A ladder of bounds on the lowest ¹A₁, ³A₁ and ³B₂ levels of LiH₂³⁺ (equilateral triangle, R = 2.5 bohr)

Two electrons move in the continuum around fixed nuclei: Li, H(1) and H(2) form an equilateral triangle of side R, where R = 2.5. In atomic units Ĥ = h₁ + h₂ + 1/r₁₂, with h = −∇²/2 − 3/r_Li − 1/r_H(1) − 1/r_H(2). Energies omit the nuclear repulsion, 1/2.5 + 2·3/2.5 = 2.8. The point group is C2v, with Li at (0, 0, 0.87), H(1) at (0, 1.25, −1.30) and H(2) at (0, −1.25, −1.30). In each of the sectors ¹A₁ (totally symmetric), ³A₁ and ³B₂ (transforming like y), the levels are E₀ ≤ E₁ ≤ …, with each multiplet counted once. Enclose E₀.

Bounds are rounded outwards (lower ones and ρ down, upper ones up). Percentage gaps come from the printed numbers.

The simplest bound unites the centres. With the hydrogen-like g_A = −∇²/2 − 5/r_A, h = (3/5)g_Li + (1/5)g_H(1) + (1/5)g_H(2), so dropping the repulsion and filling each g's shells gives at least −25 for singlets (1s²) and −15.625 for triplets (1s 2s). The states of h below −0.755 are counted by the eigenvalues above 1 of its Birman–Schwinger kernel. Expanding that in 1950 Sturmians, with a bound on the rest, shows that eigenvalue number 22 is at most 0.98, so there are only 21: 10×a₁ + 5×b₂ + 4×b₁ + 2×a₂. Gaussian orbitals |i⟩ approximate those, and 6×a₁ + 2×b₁ + a₂ + 3×b₂ more allow for correlation. Bounds on their residuals prove h ≥ Σ eᵢ|i⟩⟨i| − 0.755(1 − P), where P projects on all 33. These are the main ones used below, with their radius about the centre of charge, their mean inverse distance from each kind of centre (which shows where they sit) and their e:

orbital | √⟨r²⟩ | ⟨1/r_Li⟩ | ⟨1/r_H(1)⟩ | e
1a₁ | 1.03 | 3.00 | 0.40 | −5.308
2a₁ | 1.63 | 0.64 | 0.73 | −2.364
1b₂ | 1.85 | 0.64 | 0.61 | −2.034
3a₁ | 2.4 | 0.79 | 0.31 | −1.718
2b₂ | 2.2 | 0.59 | 0.64 | −1.574
4a₁ | 2.2 | 0.64 | 0.59 | −1.527
5a₁ | 2.8 | 0.42 | 0.43 | −1.195
3b₂ | 3.7 | 0.37 | 0.31 | −1.027
4b₂ | 3.4 | 0.36 | 0.36 | −0.855

¹A₁ has 16·17/2 (a₁⊗a₁) + 8·9/2 (b₂⊗b₂) + 6·7/2 (b₁⊗b₁) + 3·4/2 (a₂⊗a₂) = 199 configurations. ³A₁ has 16·15/2 (a₁⊗a₁) + 8·7/2 (b₂⊗b₂) + 6·5/2 (b₁⊗b₁) + 3·2/2 (a₂⊗a₂) = 166 configurations. ³B₂ has 16·8 (a₁⊗b₂) + 6·3 (b₁⊗a₂) = 146 configurations. Without repulsion a configuration has its bare energy, the sum of its e. A state with an electron outside P is only known to lie above −5.308 − 0.755 = −6.063, a ceiling on every bound from these orbitals. Bazley's projection restores part of the repulsion: by Cauchy–Schwarz, 1/r₁₂ is at least the operator that is (Q r₁₂ Q)⁻¹ on a set Q of configurations and 0 elsewhere, so that replacement lowers every level.

Alone in Q, a configuration is lifted by 1/⟨r₁₂⟩, which is less than its true ⟨1/r₁₂⟩, while the others stay at their bare energies. The lowest few are:

sector | configuration | bare | ⟨r₁₂⟩ | bare + 1/⟨r₁₂⟩ | ⟨1/r₁₂⟩
¹A₁ | (1a₁)² | −5.308 − 5.308 = −10.616 | 0.7297 | −9.25 | 1.88
¹A₁ | 1a₁ 2a₁ | −5.308 − 2.364 = −7.672 | 2.048 | −7.18 | 0.635
¹A₁ | 1a₁ 3a₁ | −5.308 − 1.718 = −7.026 | 1.794 | −6.47 | 0.776
¹A₁ | 1a₁ 4a₁ | −5.308 − 1.527 = −6.835 | 2.426 | −6.42 | 0.627
³A₁ | 1a₁ 2a₁ | −5.308 − 2.364 = −7.672 | 2.095 | −7.19 | 0.557
³A₁ | 1a₁ 3a₁ | −5.308 − 1.718 = −7.026 | 1.855 | −6.49 | 0.646
³A₁ | 1a₁ 4a₁ | −5.308 − 1.527 = −6.835 | 2.470 | −6.43 | 0.531
³A₁ | 1a₁ 5a₁ | −5.308 − 1.195 = −6.503 | 2.859 | −6.15 | 0.404
³B₂ | 1a₁ 1b₂ | −5.308 − 2.034 = −7.342 | 2.030 | −6.85 | 0.592
³B₂ | 1a₁ 2b₂ | −5.308 − 1.574 = −6.882 | 2.325 | −6.45 | 0.543
³B₂ | 1a₁ 3b₂ | −5.308 − 1.027 = −6.335 | 3.489 | −6.05 | 0.356
³B₂ | 1a₁ 4b₂ | −5.308 − 0.855 = −6.163 | 3.297 | −5.86 | 0.359

With Q made of all configurations of the lowest orbitals (19 s in all), each sector's first two levels are bounded as follows:

orbitals | size of Q in ¹A₁ | E₀ ≥ | E₁ ≥ | size of Q in ³A₁ | E₀ ≥ | E₁ ≥ | size of Q in ³B₂ | E₀ ≥ | E₁ ≥
1 | 1 | −9.246 | −7.672 | 0 | −7.672 | −7.026 | 0 | −7.342 | −6.882
2 | 3 | −9.234 | −7.174 | 1 | −7.195 | −7.026 | 0 | −7.342 | −6.882
3 | 4 | −9.233 | −7.173 | 1 | −7.195 | −7.026 | 2 | −6.882 | −6.850
4 | 5 | −9.231 | −7.172 | 1 | −7.195 | −7.026 | 2 | −6.882 | −6.850
6 | 10 | −9.210 | −7.170 | 4 | −7.192 | −6.835 | 6 | −6.849 | −6.392
9 | 21 | −9.195 | −7.150 | 12 | −7.176 | −6.488 | 10 | −6.848 | −6.391
13 | 34 | −9.193 | −7.147 | 21 | −7.174 | −6.486 | 21 | −6.840 | −6.390
21 | 83 | −9.183 | −7.143 | 62 | −7.171 | −6.476 | 58 | −6.839 | −6.378
27 | 126 | −9.158 | −7.136 | 99 | −7.167 | −6.471 | 90 | −6.831 | −6.376
33 | 199 | −9.031 | −7.122 | 166 | −7.159 | −6.451 | 146 | −6.826 | −6.352

For a normalized ψ of K symmetrized correlated Gaussians, λ = ⟨Ĥ⟩ is an upper bound and r = (Ĥ − λ)ψ is the residual. If λ < ρ ≤ E₁, then (Ĥ − E₀)(Ĥ − ρ) ≥ 0, which gives Temple's E₀ ≥ λ − ‖r‖²/(ρ − λ). Even with half its kinetic energy, h is certified to stay above −10.9. So with T the electrons' kinetic energy and any s > 0, Ĥ + c ≥ (T + s)/2 for c = 21.8 + s/2. Dividing the product by Ĥ + c discounts the residual's short wavelengths, and gives the weighted bound E₀ ≥ λ − μ(ρ + c)/(ρ − λ) for a certified μ ≥ 2⟨r|(T + s)⁻¹|r⟩. Both norms are rounded up far enough to cover the rounding of λ.

¹A₁ has ρ = −7.122, s = 5 and c = 24.3:

K | λ | ‖r‖² | μ | Temple's bound | weighted bound | seconds
2 | −8.694 | 35.9 | 0.396 | −31.6 | −13.022 | 0.1
4 | −8.841 | 23.0 | 0.107 | −22.3 | −9.911 | 0.2
8 | −8.881 | 12.3 | 0.0158 | −15.88 | −9.036 | 0.4
16 | −8.8875 | 5.42 | 0.00187 | −11.96 | −8.9057 | 0.9
32 | −8.88829 | 2.07 | 0.000221 | −10.07 | −8.89044 | 2.2
64 | −8.888382 | 0.689 | 1.25×10⁻⁵ | −9.279 | −8.888504 | 6.4
128 | −8.8883867 | 0.376 | 1.20×10⁻⁶ | −9.102 | −8.8883984 | 20

In the last row ρ − λ = 1.7663867, so the weighted bound subtracts 1.20×10⁻⁶·17.178/1.7663867 ≤ 0.0000117.

³A₁ has ρ = −6.451, s = 5 and c = 24.3:

K | λ | ‖r‖² | μ | Temple's bound | weighted bound | seconds
4 | −7.092 | 17.0 | 0.0892 | −33.7 | −9.576 | 0.2
8 | −7.127 | 7.69 | 0.0228 | −18.6 | −7.730 | 0.4
16 | −7.142 | 5.76 | 0.00673 | −15.48 | −7.316 | 0.9
32 | −7.1457 | 2.43 | 0.000914 | −10.65 | −7.1692 | 2.4
64 | −7.14619 | 0.964 | 9.50×10⁻⁵ | −8.54 | −7.14863 | 6.3
128 | −7.146229 | 0.359 | 1.04×10⁻⁵ | −7.663 | −7.146497 | 20
256 | −7.1462328 | 0.311 | 2.35×10⁻⁶ | −7.594 | −7.1462932 | 71

In the last row ρ − λ = 0.6952328, so the weighted bound subtracts 2.35×10⁻⁶·17.849/0.6952328 ≤ 0.0000604.

³B₂ has ρ = −6.352, s = 5 and c = 24.3:

K | λ | ‖r‖² | μ | Temple's bound | weighted bound | seconds
4 | −6.738 | 16.8 | 0.102 | −50.3 | −11.481 | 0.2
8 | −6.789 | 11.2 | 0.0375 | −32.5 | −8.330 | 0.4
16 | −6.807 | 4.99 | 0.00702 | −17.8 | −7.084 | 1.0
32 | −6.8104 | 2.47 | 0.00102 | −12.20 | −6.8504 | 2.5
64 | −6.81092 | 0.921 | 9.09×10⁻⁵ | −8.82 | −6.81448 | 6.2
128 | −6.810964 | 0.477 | 1.06×10⁻⁵ | −7.86 | −6.811379 | 18
256 | −6.810967 | 0.267 | 2.88×10⁻⁶ | −7.393 | −6.811080 | 71

In the last row ρ − λ = 0.458967, so the weighted bound subtracts 2.88×10⁻⁶·17.948/0.458967 ≤ 0.000113.

Here are the lower bounds together. In brackets is each one's gap to the best upper bound, relative to the ionization energy (the ion's ground energy, from a separate trial function, less this level's upper bound: −5.302 + 8.888 = 3.586 for ¹A₁, −5.302 + 7.146 = 1.844 for ³A₁, −5.302 + 6.810 = 1.508 for ³B₂).

method | ¹A₁ | ³A₁ | ³B₂
united centres | −25 (449%) | −15.625 (460%) | −15.625 (584%)
bare | −10.616 (48%) | −7.672 (29%) | −7.342 (35%)
Bazley, one configuration | −9.246 (10%) | −7.195 (2.6%) | −6.882 (4.7%)
Bazley, 33 orbitals | −9.031 (4.0%) | −7.159 (0.69%) | −6.826 (1.0%)
Temple | −9.102 (6.0%) | −7.594 (24%) | −7.393 (39%)
weighted | −8.8883984 (0.00033%) | −7.1462932 (0.0033%) | −6.811080 (0.0075%)
E₀ ∈ | [−8.8883984, −8.8883867] | [−7.1462932, −7.1462328] | [−6.811080, −6.810967]

³A₁ − ¹A₁ is in [1.7420935, 1.7421656], and the first row whose bound on ³A₁ proves that order is "bare". ³B₂ − ¹A₁ is in [2.0773067, 2.0774314], and the first row whose bound on ³B₂ proves that order is "bare". Adding 2.8 for the centres puts ¹A₁ above −6.089, at least 1.133 above separated ground-state Li⁺ + H⁺ + H⁺ (at most −(3 − 5/16)² ≤ −7.222, by a screened 1s² trial function). Adding 2.8 for the centres puts ³A₁ above −4.347, at least 0.653 above separated ground-state Li²⁺ + H + H⁺ (−9/2 − 1/2 = −5). The lowest triplet is ³A₁, as the same methods give ³B₂ ≥ −6.811080, ³B₁ ≥ −6.572 and ³A₂ ≥ −6.083. The last trial functions have these means, which are not bounds (Σ runs over the electrons, and equivalent centres are averaged):

state | kinetic energy | r₁₂ | 1/r₁₂ | Σ1/r_Li | Σ1/r_H(1)
¹A₁ | 7.252 | 0.867 | 1.561 | 5.361 | 0.809
³A₁ | 5.275 | 2.36 | 0.481 | 3.521 | 1.169
³B₂ | 5.370 | 2.47 | 0.464 | 3.466 | 1.123